Weighted Anderson clusters for a spin-½ Heisenberg strip with five sites and two triangles per cell

Each cell n ∈ ℤ has spins aₙ, bₙ, cₙ, dₙ and fₙ of length ½ (ħ = 1), and

H = Σₙ [aₙ·bₙ + aₙ·cₙ + bₙ·cₙ + bₙ·dₙ + cₙ·dₙ + cₙ·fₙ + fₙ·aₙ₊₁].

Bound the ground-state energy per cell, e, by sharing each coupling among its copies in a finite cluster, equally and then optimally.

Gaps come from the printed, rounded bounds.

If the translates of K add up to H, then e is at least K's lowest level. All bounds are verified and rounded outwards. On the consecutive sites f₁, a₂, b₂, c₂, d₂, f₂ (written f₁…f₂), equal shares give

K = a₂·b₂ + a₂·c₂ + b₂·c₂ + b₂·d₂ + c₂·d₂ + c₂·f₂ + f₁·a₂.

The sectors of K begin at −2.495 for total spin 0 (5 multiplets), −2.065 for 1 (9), −0.807 for 2 (5) and 1.75 for 3 (1). The lowest is a root of 64λ³ + 240λ² + 188λ − 31. So e ≥ −2.495.

On f₁…a₃, equal shares give

K = a₂·b₂ + a₂·c₂ + b₂·c₂ + b₂·d₂ + c₂·d₂ + c₂·f₂ + (1/2) (f₁·a₂ + f₂·a₃).

The sectors of K begin at −2.360 for total spin ½ (14 multiplets), −1.907 for 3/2 (14), −0.783 for 5/2 (6) and 1.75 for 7/2 (1). So e ≥ −2.360.

The lowest multiplet has ⟨f₁·a₂⟩ = −0.32 and ⟨f₂·a₃⟩ = −0.54. To first order, moving part of a positive coupling to a copy with a higher mean raises the level. Optimizing and rounding gives

K = a₂·b₂ + a₂·c₂ + b₂·c₂ + b₂·d₂ + c₂·d₂ + c₂·f₂ + 0.6 f₁·a₂ + 0.4 f₂·a₃.

The sectors of K begin at −2.348 for total spin ½, −1.922 for 3/2, −0.784 for 5/2 and 1.75 for 7/2. So e ≥ −2.348.

Matrix-product states of bond dimension χ give e ≤ −2.009 (χ = 2), −2.233 (χ = 4), −2.260 (χ = 8), −2.264 (χ = 16) and −2.265 (χ = 32 to 48). For 13 of the 36 clusters tried, picked by their results, the table has the lower bound with equal shares, that level's total spin, and the bound with optimized shares. A gap is the distance to −2.265 as a fraction of |e| ≈ 2.265.

cluster | spins | states | equal shares | total spin | gap | optimized | gap | time
f₁…f₂ | 6 | 64 | −2.495 | 0 | 10% | −2.495 | 10% | 0.01 s
f₁…a₃ | 7 | 128 | −2.360 | ½ | 4.2% | −2.348 | 3.7% | 0.02 s
a₁…c₂ | 8 | 256 | −2.633 | 0 | 16% | −2.340 | 3.3% | 0.04 s
b₁…d₂ | 8 | 256 | −2.603 | 0 | 15% | −2.489 | 9.9% | 0.07 s
c₁…f₂ | 8 | 256 | −2.548 | 0 | 12% | −2.335 | 3.1% | 0.05 s
d₁…a₃ | 8 | 256 | −2.360 | degenerate | 4.2% | −2.348 | 3.7% | 0.03 s
f₁…b₃ | 8 | 256 | −2.502 | 0 | 10% | −2.348 | 3.7% | 0.05 s
a₁…d₂ | 9 | 512 | −2.371 | ½ | 4.7% | −2.325 | 2.6% | 0.08 s
f₁…d₃ | 10 | 1024 | −2.508 | 0 | 11% | −2.324 | 2.6% | 0.2 s
f₁…f₃ | 11 | 2048 | −2.337 | ½ | 3.2% | −2.300 | 1.5% | 0.2 s
d₁…f₃ | 12 | 4096 | −2.337 | degenerate | 3.2% | −2.300 | 1.5% | 0.6 s
c₁…f₃ | 13 | 8192 | −2.397 | ½ | 5.8% | −2.297 | 1.4% | 0.6 s
c₁…a₄ | 14 | 16384 | −2.444 | 0 | 7.9% | −2.292 | 1.2% | 2 s

So −2.292 ≤ e ≤ −2.265. The lower bound comes from the row c₁…a₄, whose shares are listed below. Optimized, c₁…f₂ already beats the −2.337 of eleven spins with equal shares. The cluster b₁…d₂, which cuts a₁·b₁, a₁·c₁ on the left and c₂·f₂ on the right, leaves an optimized gap of 0.224, which is 3.2 times the 0.070 of c₁…f₂, which cuts a₁·c₁, b₁·c₁, b₁·d₁ on the left and f₂·a₃ on the right.

On c₁…a₄, the rounded shares below, listed from left to right, prove e ≥ −2.292. At the optimum, some state of the lowest level gives all copies of a term one mean. The means are uncertified.

term | copies' means at equal shares | new shares | common mean at the optimum | trial state
aₙ·bₙ | −0.29, −0.33 | 0.39, 0.61 | −0.381 | −0.383
aₙ·cₙ | −0.37, −0.54 | 0.51, 0.49 | −0.344 | −0.336
bₙ·cₙ | 0.09, 0.19 | 0.53, 0.47 | 0.177 | 0.175
bₙ·dₙ | −0.66, −0.64 | 0.5, 0.5 | −0.578 | −0.574
cₙ·dₙ | −0.63, −0.14, −0.29 | 0, 0.6, 0.4 | −0.310 | −0.310
cₙ·fₙ | −0.33, −0.54, −0.25 | 0.07, 0.67, 0.26 | −0.459 | −0.451
fₙ·aₙ₊₁ | −0.45, −0.23, −0.68 | 0.28, 0.65, 0.07 | −0.396 | −0.386

Periodic rings have the uncertified energies per cell −2.3236 for 2 cells (below [−2.292, −2.265]) and −2.2186 for 3 (above).

With coupling J on fₙ·aₙ₊₁, the cluster f₁…a₃ has these rounded best shares. The upper bounds use χ ≤ 16.

J | equal-share bound | shares of fₙ·aₙ₊₁ | e ≥ | e ≤
0.25 | −2.077 | 0.15, 0.1 | −2.072 | −2.041
0.5 | −2.163 | 0.3, 0.2 | −2.155 | −2.100
1.5 | −2.591 | 0.9, 0.6 | −2.577 | −2.481
2 | −2.851 | 1.2, 0.8 | −2.837 | −2.740